NH₃⁹⁺ as a butterfly: a two-sided bound from Temple's inequality, with the next level bounded by Sturmians

An electron moves around these fixed nuclei, with positions (x, y, z) in bohr:
  1: charge 7 at (0, 0.002, −0.001)
  2: charge 1 at (0, −0.318, −0.001)
  3: charge 1 at (0.24, −0.158, 0.143)
  4: charge 1 at (−0.24, −0.158, 0.143)
E is the ground-state energy. In atomic units, without the constant repulsion between the nuclei, H = −∇²/2 + V, where V is the sum over the nuclei of −(charge)/(distance from the nucleus). Write Δ for ∇².
A variational calculation with many Gaussians gives E ≈ −33.735 (computed). It guides the search, but the proof does not rely on it. The task is to bound E from both sides, without a basis set. Proved bounds are rounded outwards at each step, and the window comes from the printed bounds.

Let E₁ be the next level among states that are even in x, as the lowest one is. On these states (H − E)(H − E₁) ≥ 0, as no level lies between. For a trial state with mean ⟨H⟩ < E₁ and variance σ² = ⟨H²⟩ − ⟨H⟩², that gives
  ⟨H⟩ − σ²/(E₁ − ⟨H⟩) ≤ E ≤ ⟨H⟩ (Temple's inequality).
E₁ may be replaced by a proved lower bound that is still above ⟨H⟩, but not by a variational estimate, which is too high. So first bound E₁ from below.

Let T = (k² − ∇²)/2. By the Birman–Schwinger principle, H has as many levels below −k²/2 as −kT⁻¹V has eigenvalues above k. For one nucleus of charge Z, that operator's eigenvalues are Z/n, and its eigenfunctions are the Sturmians of shell n, which are hydrogen-like orbitals that all have the exponent k. Keep the shells n ≤ N on each nucleus, and raise its other eigenvalues to Z/(N + 1). In the inner product ⟨f|T|g⟩, that gives
  −kT⁻¹V ≤ C + F,
where the number C is the sum of Z/(N + 1) over the nuclei, and F is the sum of Z(1/n − 1/(N + 1)) times the projection on each shell that is kept. F has finite rank, so its eigenvalues are those of a small matrix of the Sturmians' overlaps. These are polynomials times exponentials, such as (1 + kR) exp(−kR) for two 1s Sturmians a distance R apart. If C plus F's second largest eigenvalue on these states is at most k, then E₁ ≥ −k²/2. Each step tries one more shell on each group of nuclei, up to N = 3, and keeps the best if it gains enough. Here are the smallest such k, rounded up, as shells are added, where N is listed for the groups of nuclei {1}, {2} and {3, 4}:
  N | size of the matrix | C | k | F's two largest eigenvalues | −k²/2, rounded down
  1, 1, 1 | 3 | 5.000 | 5.52 | 3.888, 0.517 | −15.3
  2, 1, 1 | 6 | 3.833 | 5.43 | 5.066, 1.595 | −14.8
  1, 2, 1 | 6 | 4.833 | 5.46 | 4.023, 0.620 | −15.0
  1, 1, 2 | 7 | 4.667 | 5.34 | 4.167, 0.669 | −14.3 (kept)
One more step, not shown, raises the bound by less than 5% of its distance from the computed E, so it is not kept. At k = 5.34, the condition was verified in interval arithmetic, which proves E₁ ≥ −14.3.

Terms that are alike share a coefficient, and are written as sums:
  Σ is over all the nuclei
  Σ_A is over nucleus 1
  Σ_B is over nucleus 2
  Σ_K is over the pair (1, 2), 0.32 apart
  Σ_L is over the pairs (1, 3) and (1, 4), 0.32 apart
  Σ_M is over the pairs (2, 3) and (2, 4), 0.32 apart
  Σ_T is over the triples (1, 2, 3) and (1, 2, 4)
Inside a sum, a, b and d are the electron's distances from the first, second and third nucleus. So |∇a| = 1 and Δa = 2/a, and c = ∇a·∇b is the cosine of the angle between the directions to the two nuclei. Also r² = x² + y² + z².

Now take ψ = P, with P a combination of Slater-like functions, so that Hψ = VP − ΔP/2. The variance is the mean square of Hψ/ψ − ⟨H⟩, the deviation of the local energy. The tables of regions show where that is large, but do not steer the search. Each round scans a fixed list of functions, with exponents and constants sized from the variational calculation, skipping any that are nearly combinations of those in use. Of the candidates that do not raise ⟨H⟩ too far, it keeps the one that gives the least σ². The others shown are sampled afterwards, favouring a low σ² or ⟨H⟩ but leaving out near-ties with the one kept. These rounds are only computed, and the last state is then treated rigorously.

Using the computed E, draw an exponent at random near 0.9√(−2E), and round it. Start with equal orbitals on all the nuclei, P = Σ(exp(−7a)).
Then ⟨H⟩ ≈ −25.0 and σ² ≈ 650. Temple's correction is about 650/11 ≈ 59.

Round 1. The variance comes from these regions:
  region | probability | share of σ² | mean deviation there
  within 0.1 of nucleus 1 | 4% | 12% | −39
  within 0.1 of nucleus 2 | 4% | 24% | 40
  within 0.1 of nucleus 3 or 4 | 7% | 50% | 46
  in between | 71% | 14% | −4
  over 0.3 from every nucleus | 14% | under 0.5% | −3.3
Some of the candidates have these Laplacians:
  f = Σ_K((a² − b²) exp(−20a)), Δf = Σ_K((−120a + 40b²/a + 400a² − 400b² + 80bc) exp(−20a)).
  f = Σ_L((a − b) exp(−7a)), Δf = Σ_L((2/a − 2/b − 28 + 14b/a + 49a − 49b + 14c) exp(−7a)).
  f = Σ_L(exp(−7b)/(0.5 + a)), Δf = Σ_L((−14/(b(0.5 + a)) + 49/(0.5 + a) − 2/(a(0.5 + a)²) + 14c/(0.5 + a)² + 2/(0.5 + a)³) exp(−7b)).
  f = Σ_L(exp(−7a)/(0.2 + b)), Δf = Σ_L((−14/(a(0.2 + b)) + 49/(0.2 + b) − 2/(b(0.2 + b)²) + 14c/(0.2 + b)² + 2/(0.2 + b)³) exp(−7a)).
  f = Σ_A(exp(−7a)), Δf = Σ_A((49 − 14/a) exp(−7a)).
  f = Σ_K(exp(−5a − 5b)), Δf = Σ_K((−10/a − 10/b + 50 + 50c) exp(−5a − 5b)).
With the coefficients that minimize σ² for each of the 90 candidates, the results include:
  function | its coefficient | ⟨H⟩ | σ²
  Σ_K((a² − b²) exp(−20a)) | −2.2 | −25.29 | 635
  Σ_L((a − b) exp(−7a)) | −4.9 | −31.18 | 408
  Σ_L(exp(−7b)/(0.5 + a)) | −0.46 | −25.90 | 555
  Σ_L(exp(−7a)/(0.2 + b)) | −65 | −33.27 | 53.2
  Σ_A(exp(−7a)) | 47 | −33.56 | 5.99
  Σ_K(exp(−5a − 5b)) | 6.5 | −26.54 | 537
Keep Σ_A(exp(−7a)). Rounded, P = Σ(exp(−7a)) + 50 Σ_A(exp(−7a)).
Then ⟨H⟩ ≈ −33.55 and σ² ≈ 6.0. Temple's correction is about 6.0/19 ≈ 0.32.

Round 2. The variance comes from these regions:
  region | probability | share of σ² | mean deviation there
  within 0.1 of nucleus 1 | 16% | 7% | −1.2
  within 0.1 of nucleus 2 | 1% | 3% | −4
  within 0.1 of nucleus 3 or 4 | 1% | 4% | −3.2
  in between | 69% | 57% | −0.3
  over 0.3 from every nucleus | 13% | 29% | 3.5
Some of the candidates have these Laplacians:
  f = Σ_K(exp(−10a − 10b)), Δf = Σ_K((−20/a − 20/b + 200 + 200c) exp(−10a − 10b)).
  f = Σ_M((b² − a²) exp(−10b)), Δf = Σ_M((20a²/b − 60b − 100a² + 40ac + 100b²) exp(−10b)).
  f = Σ_L(b² exp(−7a)), Δf = Σ_L((6 − 14b²/a + 49b² − 28bc) exp(−7a)).
With the coefficients that minimize σ² for each of the 89 candidates, the results include:
  function | its coefficient | ⟨H⟩ | σ²
  Σ_K(exp(−10a − 10b)) | 14 | −33.575 | 5.34
  Σ_L((a − b) exp(−7a)) | no gain (meaning under about 1%)
  Σ_M((b² − a²) exp(−10b)) | 1.8 | −33.560 | 5.89
  Σ_L(b² exp(−7a)) | −17 | −33.709 | 1.56
  Σ_L(exp(−7a)/(0.2 + b)) | 4.6 | −33.646 | 3.39
Keep Σ_L(b² exp(−7a)). Rounded, P = Σ(exp(−7a)) + 46 Σ_A(exp(−7a)) − 17 Σ_L(b² exp(−7a)).
Then ⟨H⟩ ≈ −33.709 and σ² ≈ 1.6. Temple's correction is about 1.6/19 ≈ 0.084.

Round 3. The variance comes from these regions:
  region | probability | share of σ² | mean deviation there
  within 0.1 of nucleus 1 | 17% | 8% | 0.4
  within 0.1 of nucleus 2 | 1% | 7% | −2.4
  within 0.1 of nucleus 3 or 4 | 1% | 10% | −1.3
  in between | 71% | 63% | −0.1
  over 0.3 from every nucleus | 10% | 12% | 0.2
Some of the candidates have these Laplacians:
  f = Σ_A(a exp(−7a)), Δf = Σ_A((2/a − 28 + 49a) exp(−7a)).
  f = Σ_L(exp(−5a − 5b)), Δf = Σ_L((−10/a − 10/b + 50 + 50c) exp(−5a − 5b)).
  f = y exp(−10√(0.03 + r²)), Δf = (100r²y/(0.03 + r²) + 10r²y/((0.03 + r²)√(0.03 + r²)) − 50y/√(0.03 + r²)) exp(−10√(0.03 + r²)).
  f = Σ_K(exp(−7a)/(0.2 + b)), Δf = Σ_K((−14/(a(0.2 + b)) + 49/(0.2 + b) − 2/(b(0.2 + b)²) + 14c/(0.2 + b)² + 2/(0.2 + b)³) exp(−7a)).
With the coefficients that minimize σ² for each of the 88 candidates, the results include:
  function | its coefficient | ⟨H⟩ | σ²
  Σ_A(a exp(−7a)) | no gain
  Σ_L(exp(−5a − 5b)) | 2.3 | −33.712 | 1.37
  y exp(−10√(0.03 + r²)) | −38 | −33.724 | 0.875
  Σ_K(exp(−7a)/(0.2 + b)) | 1.3 | −33.718 | 1.23
Keep y exp(−10√(0.03 + r²)). Rounded, P = Σ(exp(−7a)) + 50 Σ_A(exp(−7a)) − 14 Σ_L(b² exp(−7a)) − 40y exp(−10√(0.03 + r²)).
Then ⟨H⟩ ≈ −33.724 and σ² ≈ 0.89. Temple's correction is about 0.89/19 ≈ 0.047.

Round 4. The variance comes from these regions:
  region | probability | share of σ² | mean deviation there
  within 0.1 of nucleus 1 | 17% | 6% | 0.1
  within 0.1 of nucleus 2 | 1% | 9% | −2.5
  within 0.1 of nucleus 3 or 4 | 1% | 14% | −1.8
  in between | 71% | 57% | −0.1
  over 0.3 from every nucleus | 10% | 14% | 0.7
Some of the candidates have these Laplacians:
  f = Σ_M(exp(−3.5a − 3.5b)/(a + b)), Δf = Σ_M((−7/(a(a + b)) − 7/(b(a + b)) + 24.5(1 + c)/(a + b) − 2/(a(a + b)²) − 2/(b(a + b)²) + 14(1 + c)/(a + b)² + 4(1 + c)/(a + b)³) exp(−3.5a − 3.5b)).
  f = Σ_M((a − b)² exp(−3.5a − 3.5b)), Δf = Σ_M((4(a − b)/a − 7(a − b)²/a − 4(a − b)/b − 7(a − b)²/b + 4(1 − c) + 24.5(1 + c)(a − b)²) exp(−3.5a − 3.5b)).
  f = Σ_L(a exp(−7b)), Δf = Σ_L((2/a − 14a/b + 49a − 14c) exp(−7b)).
With the coefficients that minimize σ² for each of the 87 candidates, the results include:
  function | its coefficient | ⟨H⟩ | σ²
  Σ_M(exp(−3.5a − 3.5b)/(a + b)) | 0.51 | −33.729 | 0.633
  Σ_T((a + b + d) exp(−2.4a − 2.4b − 2.4d)) | −0.63 | −33.726 | 0.825
  Σ_M((a − b)² exp(−3.5a − 3.5b)) | −2.3 | −33.724 | 0.852
  Σ_L(a exp(−7b)) | −0.88 | −33.727 | 0.738
Keep Σ_M(exp(−3.5a − 3.5b)/(a + b)). Rounded, P = Σ(exp(−7a)) + 80 Σ_A(exp(−7a)) − 23 Σ_L(b² exp(−7a)) − 60y exp(−10√(0.03 + r²)) + 0.5 Σ_M(exp(−3.5a − 3.5b)/(a + b)).
Then ⟨H⟩ ≈ −33.728 and σ² ≈ 0.64. Temple's correction is about 0.64/19 ≈ 0.034.

Round 5. The variance comes from these regions:
  region | probability | share of σ² | mean deviation there
  within 0.1 of nucleus 1 | 17% | 9% | 0.2
  within 0.1 of nucleus 2 | 1% | 8% | −0.7
  within 0.1 of nucleus 3 or 4 | 1% | 18% | −2.2
  in between | 71% | 51% | −0.1
  over 0.3 from every nucleus | 10% | 14% | 0.5
Some of the candidates have these Laplacians:
  f = Σ_M(ab exp(−3.5a − 3.5b)), Δf = Σ_M((2a/b + 2b/a − 7a(2 + c) − 7b(2 + c) + 2c + 24.5ab(1 + c)) exp(−3.5a − 3.5b)).
  f = Σ_L((b² − a²) exp(−20b)), Δf = Σ_L((40a²/b − 120b − 400a² + 80ac + 400b²) exp(−20b)).
  f = Σ_L(exp(−3.5a − 3.5b)/(a + b)), Δf = Σ_L((−7/(a(a + b)) − 7/(b(a + b)) + 24.5(1 + c)/(a + b) − 2/(a(a + b)²) − 2/(b(a + b)²) + 14(1 + c)/(a + b)² + 4(1 + c)/(a + b)³) exp(−3.5a − 3.5b)).
With the coefficients that minimize σ² for each of the 86 candidates, the results include:
  function | its coefficient | ⟨H⟩ | σ²
  Σ_M(ab exp(−3.5a − 3.5b)) | −3.9 | −33.729 | 0.606
  Σ_L((b² − a²) exp(−20b)) | no gain
  Σ_L(exp(−3.5a − 3.5b)/(a + b)) | 0.78 | −33.731 | 0.478
Keep Σ_L(exp(−3.5a − 3.5b)/(a + b)). Rounded, P = Σ(exp(−7a)) + 120 Σ_A(exp(−7a)) − 33 Σ_L(b² exp(−7a)) − 90y exp(−10√(0.03 + r²)) + 0.9 Σ_M(exp(−3.5a − 3.5b)/(a + b)) + 0.8 Σ_L(exp(−3.5a − 3.5b)/(a + b)).
Then ⟨H⟩ ≈ −33.731 and σ² ≈ 0.48. Temple's correction is about 0.48/19 ≈ 0.025.

Round 6. The variance comes from these regions:
  region | probability | share of σ² | mean deviation there
  within 0.1 of nucleus 1 | 17% | 18% | 0.1
  within 0.1 of nucleus 2 | 1% | 10% | −1.5
  within 0.1 of nucleus 3 or 4 | 1% | 11% | −0.8
  in between | 71% | 46% | −0.1
  over 0.3 from every nucleus | 10% | 15% | 0.5
Some of the candidates have these Laplacians:
  f = z² exp(−7√(0.03 + r²))/(0.03 + r²), Δf = (2/(0.03 + r²) − 49z²/((0.03 + r²)√(0.03 + r²)) − 14z²/(0.03 + r²)² + 49r²z²/(0.03 + r²)² + 35r²z²/((0.03 + r²)²√(0.03 + r²)) + 8r²z²/(0.03 + r²)³) exp(−7√(0.03 + r²)).
  f = y² exp(−7√(0.03 + r²))/(0.03 + r²), Δf = (2/(0.03 + r²) − 49y²/((0.03 + r²)√(0.03 + r²)) − 14y²/(0.03 + r²)² + 49r²y²/(0.03 + r²)² + 35r²y²/((0.03 + r²)²√(0.03 + r²)) + 8r²y²/(0.03 + r²)³) exp(−7√(0.03 + r²)).
  f = Σ_B(exp(−7a)/(0.5 + a)), Δf = Σ_B((−14/(a(0.5 + a)) + 49/(0.5 + a) − 2/(a(0.5 + a)²) + 14/(0.5 + a)² + 2/(0.5 + a)³) exp(−7a)).
With the coefficients that minimize σ² for each of the 84 candidates, the results include:
  function | its coefficient | ⟨H⟩ | σ²
  z² exp(−7√(0.03 + r²))/(0.03 + r²) | −2.7 | −33.731 | 0.430
  y² exp(−7√(0.03 + r²))/(0.03 + r²) | 3.3 | −33.731 | 0.408
  Σ_B(exp(−7a)/(0.5 + a)) | no gain
Keep y² exp(−7√(0.03 + r²))/(0.03 + r²). Rounded, P = Σ(exp(−7a)) + 110 Σ_A(exp(−7a)) − 30 Σ_L(b² exp(−7a)) − 80y exp(−10√(0.03 + r²)) + 0.8 Σ_M(exp(−3.5a − 3.5b)/(a + b)) + 0.7 Σ_L(exp(−3.5a − 3.5b)/(a + b)) + 3y² exp(−7√(0.03 + r²))/(0.03 + r²).
Then ⟨H⟩ ≈ −33.731 and σ² ≈ 0.41. Temple's correction is about 0.41/19 ≈ 0.022.

Round 7. The variance comes from these regions:
  region | probability | share of σ² | mean deviation there
  within 0.1 of nucleus 1 | 17% | 21% | −0.2
  within 0.1 of nucleus 2 | 1% | 9% | −1.1
  within 0.1 of nucleus 3 or 4 | 1% | 13% | −0.8
  in between | 71% | 38% | −0.02
  over 0.3 from every nucleus | 10% | 19% | 0.6
Some of the candidates have these Laplacians:
  f = Σ_K(exp(−5.6a − 1.4b)), Δf = Σ_K((−11.2/a − 2.8/b + 1.96(17 + 8c)) exp(−5.6a − 1.4b)).
  f = Σ_L((a + b)² exp(−3.5a − 3.5b)), Δf = Σ_L((4(a + b)/a − 7(a + b)²/a + 4(a + b)/b − 7(a + b)²/b + 4(1 + c) − 28(1 + c)(a + b) + 24.5(1 + c)(a + b)²) exp(−3.5a − 3.5b)).
  f = Σ_M(b² exp(−7a)), Δf = Σ_M((6 − 14b²/a + 49b² − 28bc) exp(−7a)).
  f = Σ_K((b² − a²) exp(−10b)), Δf = Σ_K((20a²/b − 60b − 100a² + 40ac + 100b²) exp(−10b)).
  f = z² exp(−10√(0.1 + r²)), Δf = (2 + 100r²z²/(0.1 + r²) + 10r²z²/((0.1 + r²)√(0.1 + r²)) − 70z²/√(0.1 + r²)) exp(−10√(0.1 + r²)).
With the coefficients that minimize σ² for each of the 83 candidates, the results include:
  function | its coefficient | ⟨H⟩ | σ²
  Σ_K((a² − b²) exp(−20a)) | −4.0 | −33.731 | 0.358
  Σ_K(exp(−5.6a − 1.4b)) | −3.2 | −33.731 | 0.382
  Σ_L((a + b)² exp(−3.5a − 3.5b)) | −2.6 | −33.731 | 0.346
  Σ_M(b² exp(−7a)) | no gain
  Σ_K((b² − a²) exp(−10b)) | no gain
  z² exp(−10√(0.1 + r²)) | −190 | −33.732 | 0.369
Keep Σ_L((a + b)² exp(−3.5a − 3.5b)). Rounded, P = Σ(exp(−7a)) + 95 Σ_A(exp(−7a)) − 22 Σ_L(b² exp(−7a)) − 80y exp(−10√(0.03 + r²)) + 0.6 Σ_M(exp(−3.5a − 3.5b)/(a + b)) + 0.6 Σ_L(exp(−3.5a − 3.5b)/(a + b)) + 3y² exp(−7√(0.03 + r²))/(0.03 + r²) − 3 Σ_L((a + b)² exp(−3.5a − 3.5b)).
Then ⟨H⟩ ≈ −33.731 and σ² ≈ 0.35. Temple's correction is about 0.35/19 ≈ 0.018.
One more round still finds a gain, but only seven rounds were planned, so stop here.

For the last state kept, integration with interval arithmetic on boxes, with separate bounds at the nuclei and far away, gives −33.7329 ≤ ⟨H⟩ ≤ −33.7297 and σ² ≤ 0.357. Temple's correction is at most 0.357/19.4 ≤ 0.0185, which proves −33.7514 ≤ E ≤ −33.7297, a window of 0.022.